Bounds on ground-state correlations in the t–J model on a chain with triangles and six sites per cell at n = 2/3

Spin-½ electrons move on an infinite one-dimensional lattice with sites A, B, C, D, E and F in each cell, and the operators c are projected so that no site is doubly occupied. Each cell's bonds, with the far end's cell offset in brackets, are of four types:
  α: A–B, A–D, B–D
  β: A–E, B–E, D–E
  γ: C–F
  δ: E–F, C–E(1)
Coordination numbers are 3 for A, B and D, 2 for C and F, and 5 for E.

  H = Σ_bonds [−t T_ij + J(S_i·S_j − (1/4) n_i n_j)],

with T_ij = Σ_σ (c†_iσ c_jσ + h.c.), n_i = n_i↑ + n_i↓ and S_i the spin at i. Here t = −1 and J = 0.4. There are n = 2/3 electrons per site, or 4 per cell, and e is the ground-state energy per site. What can be proved about ⟨S(C0)·S(F0)⟩ and ⟨T(C0,F0)⟩ and about other local means, in any ground state averaged over the translations and point symmetries of H? Sites are named by position, so B1 is site B of cell 1.

Bounds and proved ranges are rounded outwards (lower ends down, upper ends up), and a tiny safety margin can shift even round values. Percentages and ratios come from the printed numbers.

Averaging also over spin rotations changes none of the means bounded here. The state's expectation values (moments) have the given density, and obey four more kinds of constraint. Minimizing and maximizing a mean over all symmetric moments that do so is a semidefinite program, whose dual certifies the range.

Positivity: ⟨O†O⟩ ≥ 0 for every O on one bond, and for all linear combinations of the following. Operators are taken from windows: those of radius 0 to 4, counted in bonds, around the site C0 hold 1, 3, 8, 13 and 15 sites. The largest supplies c_i. That of radius 3 supplies S_i; n_i; c†_i c_j; c_i c_j; ñ_i c_j; S_i c_j. Here a pair i, j is a bond; ñ_i = n_i − 2/3. Adjoints and all spin components are included. These involve 728 moments and give e ≥ −0.7909.

Energy: a ground state lies below every trial state. Uncorrelated sites, filled at random, have energy −1/15. A Fermi sea with one fixed spin direction on each site (a net spin of 0.33 per site) gives e ≤ −0.7320. Matrix-product states of bond dimension 16 and 40 give e ≤ −0.7706 and −0.7713, the last with Sᶻ = 1 per cell. So the moments' energy is held below −0.7713.

Stationarity: ⟨[H, O]⟩ = 0 for every number-conserving O. A search among O of low degree gave 16 independent equations with no new moments, raising the bound to −0.7906. Examples follow. We write S_ij = ½ c†_i σ c_j + h.c. (σ being the Pauli matrices).
O = Σ_σ c†_iσ c_jσ − h.c., with i = F1, j = E1, gives after merging equivalent terms
  −2⟨n(C1)⟩ + 2⟨n(E1)⟩ − 3⟨T(A1,F1)⟩ + ⟨T(C1,E1)⟩ − ⟨T(C0,F1)⟩ + 0.3⟨n(A1) T(E1,F1)⟩ + 1.5⟨n(E1) T(A1,F1)⟩ − 1.2⟨S(A1)·S(E1,F1)⟩ − 6⟨S(E1)·S(A1,F1)⟩ − 0.1⟨n(C1) T(E1,F1)⟩ − 0.5⟨n(F1) T(C1,E1)⟩ + 0.4⟨S(C1)·S(E1,F1)⟩ + 2⟨S(F1)·S(C1,E1)⟩ + 0.1⟨n(C0) T(E1,F1)⟩ + 0.5⟨n(E1) T(C0,F1)⟩ − 0.4⟨S(C0)·S(E1,F1)⟩ − 2⟨S(E1)·S(C0,F1)⟩ = 0.
Without stationarity, the moments found at the lowest and highest ⟨S(C0)·S(F0)⟩ make it −0.28 and −0.08.
O = Σ_σ c†_iσ c_jσ − h.c., with i = E0, j = A0, gives after merging equivalent terms
  2⟨n(A0)⟩ − 2⟨n(E0)⟩ + 2⟨T(A0,B0)⟩ − 2⟨T(A0,E0)⟩ + 2⟨T(A0,F0)⟩ + ⟨n(A0) T(B0,E0)⟩ − ⟨n(E0) T(A0,B0)⟩ − 4⟨S(A0)·S(B0,E0)⟩ + 4⟨S(E0)·S(A0,B0)⟩ − ⟨n(E0) T(A0,F0)⟩ − 0.2⟨n(F0) T(A0,E0)⟩ + 4⟨S(E0)·S(A0,F0)⟩ + 0.8⟨S(F0)·S(A0,E0)⟩ = 0.
From the best trial state's unrounded means these terms are about 1.457, −1.371, −1.085, 0.751, 0.227, −0.375, 0.446, 0.375, −0.354, −0.028, 0.040, −0.149 and 0.066, which cancel to three decimals. Without stationarity, the moments found at the lowest and highest ⟨S(C0)·S(F0)⟩ make it 0.05 and 0.04.

Stability: the state is a ground state of H − μN for some chemical potential μ, so ⟨O†[H − μN, O]⟩ ≥ 0. This is imposed for linear combinations of one-site operators from the window of radius 3. Since μ is unknown, they have to conserve N. For Hermitian O it is the sum rule ⟨[O, [H, O]]⟩ ≥ 0:
  O = n(C0) gives −⟨T(C0,F0)⟩ − ⟨T(C0,E1)⟩ ≥ 0;
  O = Sᶻ(C0) gives −0.25⟨T(C0,F0)⟩ − (4/15)⟨S(C0)·S(F0)⟩ − 0.25⟨T(C0,E1)⟩ − (4/15)⟨S(C0)·S(E1)⟩ ≥ 0.

The table has the proved ranges as constraints are added, and then as some are weakened again.
constraints | ⟨S(C0)·S(F0)⟩ | ⟨T(C0,F0)⟩ | seconds
single bonds and energy | −0.750 to 0.250 | −1.000 to 1.000 | <0.1
positivity and energy | −0.260 to 0.060 | −0.941 to −0.447 | 4
+ stationarity | −0.250 to 0.054 | −0.904 to −0.466 | 4
+ stability | −0.250 to 0.054 | −0.904 to −0.466 | 4
all four, with the mean-field ceiling −0.7320 | −0.380 to 0.106 | −0.960 to −0.160 | 4
no energy ceiling | −0.746 to 0.198 | −1.000 to 0.001 | 3
no energy ceiling and no stability | −0.750 to 0.250 | −1.000 to 1.000 | 4
For ⟨S(C0)·S(F0)⟩, stationarity narrows the range by 5.0%. With no ceiling it is 3.1 times as wide, and there stability cuts 5.6% of the range. For ⟨T(C0,F0)⟩, stationarity narrows the range by 11%. With no ceiling it is 2.3 times as wide, and there stability cuts 50% of the range.

With all constraints, the proved ranges are these, beside uncertified values.
mean | bonds apart | proved range | best trial state | mean field
⟨n(A0)⟩ | 0 | 0.679 to 0.765 | 0.729 | 0.738
⟨n(E0)⟩ | 0 | 0.579 to 0.753 | 0.686 | 0.673
⟨n(C0)⟩ | 0 | 0.531 to 0.654 | 0.564 | 0.556
⟨T(C0,F0)⟩ | 1 | −0.904 to −0.466 | −0.804 | −0.845
⟨T(A0,B0)⟩ | 1 | −0.621 to −0.389 | −0.543 | −0.523
⟨T(E0,F0)⟩ | 1 | −0.614 to −0.274 | −0.395 | −0.360
⟨T(A0,E0)⟩ | 1 | −0.434 to −0.143 | −0.375 | −0.419
⟨S(C0)·S(F0)⟩ | 1 | −0.250 to 0.054 | −0.065 | 0.033
⟨S(E0)·S(F0)⟩ | 1 | −0.266 to −0.020 | −0.160 | 0.085
⟨S(A0)·S(E0)⟩ | 1 | −0.143 to 0.120 | 0.083 | 0.113
⟨S(A0)·S(B0)⟩ | 1 | −0.075 to 0.127 | 0.114 | 0.119
⟨S(C0)·S(E0)⟩ | 2 | −0.306 to 0.217 | −0.099 | 0.091
⟨n(E0) n(F0)⟩ | 1 | 0.258 to 0.426 | 0.354 | 0.342
⟨n(A0) n(B0)⟩ | 1 | 0.371 to 0.531 | 0.457 | 0.477
⟨n(A0) n(E0)⟩ | 1 | 0.385 to 0.506 | 0.462 | 0.453
⟨n(C0) n(F0)⟩ | 1 | 0.083 to 0.370 | 0.157 | 0.130

The sign of the spin correlation is antiferromagnetic for ⟨S(E0)·S(F0)⟩, and left open for ⟨S(C0)·S(F0)⟩, ⟨S(A0)·S(E0)⟩, ⟨S(A0)·S(B0)⟩ and ⟨S(C0)·S(E0)⟩. The ranges prove, for instance, ⟨n(A0)⟩ > ⟨n(C0)⟩, ⟨n(A0) n(B0)⟩ > ⟨n(C0) n(F0)⟩ and ⟨n(A0) n(E0)⟩ > ⟨n(C0) n(F0)⟩. They exclude the mean-field value of ⟨S(E0)·S(F0)⟩. The energy itself is known to 2.7% of the 0.7046 gained over the uncorrelated sites: −0.7906 ≤ e ≤ −0.7713.